A one-dimensional cluster A₃B₃ with contact forces

The real line holds three bosons A of mass 1 and three bosons B of mass 4. H = Σpᵢ²/2mᵢ + Σgᵢⱼδ(xᵢ − xⱼ) over 15 pairs (ħ = 1), where g(AA) = −4, g(AB) = −1 and g(BB) = −1. Is A₃B₃ stable, and where is the bottom E of its spectrum?

Decimal bounds, including those on the margin of stability, are rounded outwards (lower ones down, upper ones up). Percentages come from the printed bounds.

A pair of reduced mass μ has the cusp exp(−κ|x|), with κ = −μg: κ(AA) = 4 × 1/2 = 2, κ(AB) = 1 × 4/5 = 4/5 and κ(BB) = 1 × 2 = 2. So A₂ is bound at −½ × 2 × 4 = −4, AB is bound at −½ × 4/5 × 1 = −2/5 and B₂ is bound at −½ × 2 × 1 = −1.

Hall–Post: the internal kinetic energy is the sum of the pairs' relative ones with weights (mᵢ + mⱼ)/15, and each weight divides that pair's energy. That gives E ≥ −3 × 4/(2/15) − 9 × (2/5)/(1/3) − 3 × 1/(8/15) = −4257/40 = −106.4250.

Barta: E is at least the least Hψ/ψ of any positive ψ. The product ψ of the 15 cusps cancels every δ, and decays in each gap at the rate a = Σκ of the pairs spanning it. With vᵢ = −∂ᵢ ln ψ/mᵢ, the ten orderings up to reflection have
ordering | a | v | Hψ/ψ = −Σ½mv² | probability, rounded to sum to 1
AAABBB | 32/5, 44/5, 36/5, 44/5, 32/5 | −32/5, −12/5, 8/5, −2/5, 3/5, 8/5 | −154/5 | 0.2013
AABABB | 32/5, 44/5, 12, 44/5, 32/5 | −32/5, −12/5, −4/5, 16/5, 3/5, 8/5 | −178/5 | 0.1207
AABBAB | 32/5, 44/5, 12, 56/5, 32/5 | −32/5, −12/5, −4/5, 1/5, 24/5, 8/5 | −1034/25 | 0.0949
AABBBA | 32/5, 44/5, 12, 56/5, 32/5 | −32/5, −12/5, −4/5, 1/5, 6/5, 32/5 | −1202/25 | 0.0949
ABAABB | 32/5, 56/5, 12, 44/5, 32/5 | −32/5, −6/5, −4/5, 16/5, 3/5, 8/5 | −866/25 | 0.0949
ABABAB | 32/5, 56/5, 12, 56/5, 32/5 | −32/5, −6/5, −4/5, 1/5, 24/5, 8/5 | −202/5 | 0.0746
ABABBA | 32/5, 56/5, 12, 56/5, 32/5 | −32/5, −6/5, −4/5, 1/5, 6/5, 32/5 | −1178/25 | 0.0746
ABBAAB | 32/5, 56/5, 12, 56/5, 32/5 | −32/5, −6/5, −1/5, 4/5, 24/5, 8/5 | −202/5 | 0.0746
BAAABB | 32/5, 56/5, 12, 44/5, 32/5 | −8/5, −24/5, −4/5, 16/5, 3/5, 8/5 | −698/25 | 0.0949
BAABAB | 32/5, 56/5, 12, 56/5, 32/5 | −8/5, −24/5, −4/5, 1/5, 24/5, 8/5 | −842/25 | 0.0746
The least value, in AABBBA, proves E ≥ −1202/25 = −48.0800. The probabilities go as 1/Πa, and averaging with their unrounded values gives E ≤ −225002/6085 ≤ −36.9764.

The v need not be a gradient. Squaring ∂ᵢ + mᵢvᵢ proves E ≥ −max Σ½mv² whenever the separation speeds of two neighbours, before and after their exchange, add up to at least −2g: 8 for AA, 2 for AB and 2 for BB. The optimum rounds to this, with v reversed and negated in mirror images.
ordering | v | Σ½mv²
AAABBB | −7.1, −3.1, 0.9, −0.23, 0.77, 1.77 | 37.9724
AABABB | −6.67, −2.67, −0.87, 2.26, 0.82, 1.82 | 37.8461
AABBAB | −6.38, −2.38, −0.79, 0.21, 3.65, 1.84 | 37.95325
AABBBA | −6.08, −2.08, −0.74, 0.26, 1.26, 5.07 | 37.90445
ABAABB | −6.29, −1.56, −1.36, 2.64, 0.9, 1.9 | 37.89885
ABABAB | −5.97, −1.44, −1.03, 0.26, 4, 1.93 | 38.0831
ABABBA | −5.66, −1.36, −0.7, 0.3, 1.3, 5.37 | 37.94045
ABBAAB | −5.69, −1.38, −0.38, 0.33, 4.33, 2.03 | 37.95635
BAAABB | −2.27, −5, −1, 3, 1.01, 2.01 | 37.9262
BAABAB | −2.13, −4.66, −0.66, 0.34, 4.33, 2.02 | 37.91585
In AABBBA, for instance, AA has 2 × 4 = 8, AB has 1.34 + 0.66 = 2 with ABABBA, BB has 2 × 1 = 2 and BA has 3.81 − 1.81 = 2 with AABBAB. Hence E ≥ −38.0831.

For an upper bound, let the rate in a gap depend freely on the two groups that it separates: a = 6.2 for A–A₂B₃, 7.4 for B–A₃B₂, 9 for A₂–AB₃, 11.7 for AB–A₂B₂, 10.1 for B₂–A₃B, 8.3 for A₃–B₃ and 12.6 for A₂B–AB₂.
ordering | probability, rounded to sum to 1 | v | Σ½mv² | contacts Σga
AAABBB | 0.1786 | −6.2, −2.8, 0.7, −0.45, 0.675, 1.85 | 31.55 | −24.8 − 36 − 8.3 − 10.1 − 7.4 = −86.6
AABABB | 0.1176 | −6.2, −2.8, −0.9, 2.5, 0.675, 1.85 | 35.64 | −24.8 − 9 − 12.6 − 10.1 − 7.4 = −63.9
AABBAB | 0.1015 | −6.2, −2.8, −0.9, 0.225, 4.3, 1.85 | 40.95 | −24.8 − 9 − 12.6 − 11.7 − 7.4 = −65.5
AABBBA | 0.1212 | −6.2, −2.8, −0.9, 0.225, 1.375, 6.2 | 47.86 | −24.8 − 9 − 12.6 − 11.7 − 6.2 = −64.3
ABAABB | 0.0905 | −6.2, −1.375, −0.9, 2.5, 0.675, 1.85 | 34.29 | −6.2 − 11.7 − 50.4 − 10.1 − 7.4 = −85.8
ABABAB | 0.0781 | −6.2, −1.375, −0.9, 0.225, 4.3, 1.85 | 39.60 | −6.2 − 11.7 − 12.6 − 11.7 − 7.4 = −49.6
ABABBA | 0.0932 | −6.2, −1.375, −0.9, 0.225, 1.375, 6.2 | 46.51 | −6.2 − 11.7 − 12.6 − 11.7 − 6.2 = −48.4
ABBAAB | 0.0781 | −6.2, −1.375, −0.225, 0.9, 4.3, 1.85 | 39.60 | −6.2 − 11.7 − 12.6 − 46.8 − 7.4 = −84.7
BAAABB | 0.0758 | −1.85, −4.3, −0.9, 2.5, 0.675, 1.85 | 27.38 | −7.4 − 46.8 − 50.4 − 10.1 − 7.4 = −122.1
BAABAB | 0.0654 | −1.85, −4.3, −0.9, 0.225, 4.3, 1.85 | 32.69 | −7.4 − 46.8 − 12.6 − 11.7 − 7.4 = −85.9
The unrounded entries give E ≤ −37.4404, and sums of 3, 8 and 24 such functions, which lack in–out correlation between identical particles, give −37.4974, −37.5612 and −37.5853 (1.3 s).

Against E ≤ −37.5853, relative gaps are 183% for Hall–Post, 28% for Barta and 0.94% for the unrounded v, whose bound is −37.9376 (40 ms). Uncertified, the optimum's multipliers (and the trial state) give probability 0.154 (0.169) to AAABBB, 0.155 (0.131) to AABBBA and 0.111 (0.116) to AABABB, the trial state's three likeliest orderings, while ⟨δ⟩ is 3.20 (3.17) for AA, 2.91 (2.86) for AB and 3.75 (3.80) for BB.

The same bound on the fragments gives thresholds of at least −27.0615 for B + A₃B₂, at least −21.0182 for B₂ + A₃B, −20 for A₃ + B₃, at least −16.8383 for A + A₂B₃, at least −10.8133 for A₂ + AB₃, at least −10.1046 for AB + A₂B₂ and at least −8.0617 for A₂B + AB₂. So A₃B₃ is stable, by at least 10.5238, or about 28% of |E|.